Building the Kantorovich potential of three electrons on 7 sites of a honeycomb lattice

A finite lattice model has three electrons, at most one per site. Along two unit vectors at 60°, the sites are A (1,0), B (2,0), C (0,1), D (2,1), E (1,2), F (1,3), G (2,3):

   A B
  C   D
     E
      F G

The softened Coulomb pair energy 500/√(r² + 4) is rounded to w = 224, 189, 177, 151, 139, 125, 121 at squared distances r² = 1, 3, 4, 7, 9, 12, 13. The mean occupations are ρ = A 0.3, B 0.1, C 0.6, D 0.3, E 0.6, F 0.5, G 0.6. A plan is a mixture of configurations (lists of occupied sites) with these means, and V is the least mean repulsion of any plan. No quantum state with these occupations has less.

The pair energies are
    B   C   D   E   F   G
A 224 224 189 177 139 121
B     189 224 189 151 139
C         177 189 151 125
D             224 189 177
E                 224 189
F                     224

Given any potential u on the sites, call a configuration's repulsion minus its sum of u its net energy. If c is the lowest of the 35 net energies, averaging gives V ≥ c + Σ u_i ρ_i. Start from the Hartree potential Σ_{j≠i} w_ij ρ_j, rounded: u = A 462, B 520, C 403, D 520, E 478, F 473, G 404. The lowest is BDF, with c = 564 − 520 − 520 − 473 = −949, so V ≥ −949 + 1354.1 = 405.1.

If every lowest configuration has at most k electrons in a set S, but ρ(S) > k, raising u on S by δ gains δ(ρ(S) − k), until a fuller configuration ties. Each step scans many sets for an S with a large gain. It lists the configurations that are lowest, then one that ties with them soonest and its present net energy.
1. S = CEG has ρ = 1.8 but gets none from BDF. BEG has 2 there, at 517 − 520 − 478 − 404 = −885, so δ = 64/2 = 32. Now u = (462, 520, 435, 520, 510, 473, 436), c = −949, V ≥ 462.7.
2. S = CDEFG has ρ = 2.6 but gets 2 from BDF, BEG. CDG has 3 there, at 479 − 435 − 520 − 436 = −912, so δ = 37. Now u = (462, 520, 472, 557, 547, 510, 473), c = −1023, V ≥ 484.9.
3. S = ACEFG has ρ = 2.6 but gets at most 2 from BDF, BEG, CDG. AEG has 3 there, at 487 − 462 − 547 − 473 = −995, so δ = 28. Now u = (490, 520, 500, 557, 575, 538, 501), c = −1079, V ≥ 501.7.
4. S = FG has ρ = 1.1 but gets 1 from AEG, BEG, CDG. AFG has 2 there, at 484 − 490 − 538 − 501 = −1045, so δ = 34. Now u = (490, 520, 500, 557, 575, 572, 535), c = −1113, V ≥ 505.1.
5. S = CEFG has ρ = 2.3 but gets 2 from AEG, AFG, BEG, BFG, CDG. CEG has 3 there, at 503 − 500 − 575 − 535 = −1107, so δ = 6. Now u = (490, 520, 506, 557, 581, 578, 541), c = −1125, V ≥ 506.9.
6. S = EF has ρ = 1.1 but gets at most 1 from AEG, AFG, BEG, BFG, CDG, CEG, CFG. BEF has 2 there, at 564 − 520 − 581 − 578 = −1115, so δ = 10. Now u = (490, 520, 506, 557, 591, 588, 541), c = −1135, V ≥ 507.9.
7. S = D has ρ = 0.3 but gets none from AEG, AFG, BEF, BEG, BFG, CEG, CFG. CDF has 1 there, at 517 − 506 − 557 − 588 = −1134, so δ = 1. Now u = (490, 520, 506, 558, 591, 588, 541), c = −1135, V ≥ 508.2.

The lowest configurations can now be mixed into ρ, and such a plan attains the bound:
probability | configuration | repulsion | sum of u
0.3 | AEG | 177 + 121 + 189 = 487 | 1622
0.3 | CDF | 177 + 151 + 189 = 517 | 1652
0.2 | CEG | 189 + 125 + 189 = 503 | 1638
0.1 | BEF | 189 + 151 + 224 = 564 | 1699
0.1 | CFG | 151 + 125 + 224 = 500 | 1635
Hence V = 0.3·487 + 0.3·517 + 0.2·503 + 0.1·564 + 0.1·500 = 508.2, which is 168.8 below the mean field, Σ_{i<j} w_ij ρ_i ρ_j = 677. Relative to that 168.8, the gap was 61% initially, 14% after step 2, 1.8% after step 4 and 0.18% after step 6.

An error in the potential leaves the bound valid, at this price:
change | a lowest configuration | change in c | change in Σ u_i ρ_i | loss
u_C + 5 | CDF | −5 | 3 | 2
u_C − 5 | AEG | 0 | −3 | 3
u_E + 5 | AEG | −5 | 3 | 2
u_E − 5 | AFG | 0 | −3 | 3
u_G + 5 | AEG | −5 | 3 | 2
u_G − 5 | BEF | 0 | −3 | 3
u_F + 5 | AFG | −5 | 2.5 | 2.5
u_F − 5 | AEG | 0 | −2.5 | 2.5